Order of two Bloch levels at Γ in a centred rectangular lattice with plane group c2mm

A particle in the infinite continuum has H = −∇² + V, with

V = 2 C₁
C₁ = cos x cos y

The coordinates are the phases bᵢ·r of the conventional cell's reciprocal basis, so ∇² = ∂x² + 1.5∂y², with energies in units of ħ²b₁²/2m. Reciprocal vectors G = (h, j) have integer entries with h + j even, and |G|² = h² + 1.5j².

At Bloch vector k = (0, 0), sector A is even under (x, y) → (x, −y), and odd under (−x, y). Sector B is odd under (−x, y) and (x, −y). Bound their lowest levels, E_A and E_B, and Δ = E_B − E_A.

Bounds and percentage ranges are rounded outwards (lower limits down, upper ones up). Percentages and bounds on Δ come from the printed numbers.

Term by term, V ≥ v = −(2×1) = −2.

Sector A has symmetrized waves of kinetic energy 2.5, 4, 10, …, of which four are needed.

function | kinetic energy t | mean square
f₁ = sin x cos y | 2.5 | 1/4
f₂ = sin 2x | 4 | 1/2
f₃ = sin 2x cos 2y | 10 | 1/4
f₄ = sin 3x cos y | 10.5 | 1/4

C₁f₁ = (1/4) f₂ + (1/4) f₃
Vf₁ = 0.5 f₂ + 0.5 f₃
C₁f₂ = (1/2) f₁ + (1/2) f₄
Vf₂ = f₁ + f₄

So f₁ has energy θ = 2.5, and squared couplings (after normalization) w₂ = 0.5²×2 = 0.5 and w₃ = 0.5² = 0.25. Orthogonal to f₁ and f₂, H ≥ t + v ≥ 10 − 2 = 8. So E = 2.17 is a lower bound if the Schur complement of H − E on f₁ and f₂ is nonnegative. Each other function lowers that by at most the product of its couplings over t + v − E, which leaves 1/4 × [[a, b], [b, c]], with
a = 0.33 − 0.25/5.83 ≥ 0.287
c = 3.66 − 1/6.33 ≥ 3.502
b = 1
As a > 0 and ac ≥ b², E_A ≥ 2.17. From above, f₁ + u f₂ has energy (2.5 + 2 u + 8 u²)/(1 + 2 u²), and u = −0.28 gives E_A ≤ 2.22.

Sector B starts at t = 2.5, 10, 10.5, …, of which five are needed.

function | t | mean square
g₁ = sin x sin y | 2.5 | 1/4
g₂ = sin 2x sin 2y | 10 | 1/4
g₃ = sin 3x sin y | 10.5 | 1/4
g₄ = sin x sin 3y | 14.5 | 1/4
g₅ = sin 3x sin 3y | 22.5 | 1/4

C₁g₁ = (1/4) g₂
Vg₁ = 0.5 g₂
C₁g₂ = (1/4) g₁ + (1/4) g₃ + (1/4) g₄ + (1/4) g₅
Vg₂ = 0.5 g₁ + 0.5 g₃ + 0.5 g₄ + 0.5 g₅

Here θ = 2.5, and w₂ = 0.5² = 0.25. Keeping g₁ and g₂, with E = 2.4664 below 10.5 − 2:
a = 0.0336
c = 7.5336 − 0.25/6.0336 − 0.25/10.0336 − 0.25/18.0336 ≥ 7.45338
b = 0.5
As a > 0 and ac ≥ b², E_B ≥ 2.4664. From above, g₁ + u g₂ has energy (2.5 + u + 10 u²)/(1 + u²), and u = −0.066 gives E_B ≤ 2.4669.

So far 0.2464 ≤ Δ ≤ 0.2969, which already puts A lower. Now let P project on a sector's n functions of least kinetic energy, listed above or not. Ritz's upper bound ignores the rest. Schur's lower bound keeps the couplings to them, but lowers V to −2 among them. Aronszajn's lowers W = V + 2 ≥ 0 to WP(PWP)⁻¹PW, and also bounds the second level, which Temple's inequality needs.

sector | n | Ritz (upper) | Schur | Aronszajn | Temple | (upper − best lower)/splitting | time
A | 1 | 2.50 | 1.48 | 1.65 | 1.12 | 298% | 4 ms
A | 3 | 2.192 | 2.177 | 2.178 | 2.149 | 4.9% | 3 ms
A | 7 | 2.181203 | 2.181148 | 2.181150 | 2.180718 | 0.019% | 3 ms
A | 16 | 2.18115413 | 2.18115412 | 2.18115412 | 2.18115412 | 3.5×10⁻⁶% | 3 ms
B | 1 | 2.500 | 2.454 | 2.455 | 2.455 | 16% | 3 ms
B | 3 | 2.46668 | 2.46650 | 2.46650 | 2.46636 | 0.063% | 3 ms
B | 7 | 2.46652832 | 2.46652808 | 2.46652808 | 2.46652753 | 8.4×10⁻⁵% | 3 ms

Hence 0.28537395 ≤ Δ ≤ 0.28537420, and A is lower. Among all the levels at this k (uncertified), E_A is band 2 and E_B is band 5.

First-order perturbation theory gives Δ = 0, missing the splitting. Second order gives 2.5 − 0.5/1.5 − 0.25/7.5 ≈ 2.1333333 for A, which is provably too low, by about 17% of |Δ|. For B it gives 2.5 − 0.25/7.5 ≈ 2.4666667, which is provably too high, by 0.048% to 0.049% of |Δ|.

Against E_A ≈ 2.18115413, at n = 7 the Ritz value, 2.18120259, is 0.00004846 too high and the Schur bound, 2.18114895, is 0.00000518 too low. The omitted part of the state has mean kinetic energy 23 and mean potential −0.1 (uncertified), where the bound assumes −2. Giving every omitted function the least of their kinetic energies, 22.5, makes the Schur bound 2.18114889, which changes its error by under 5%.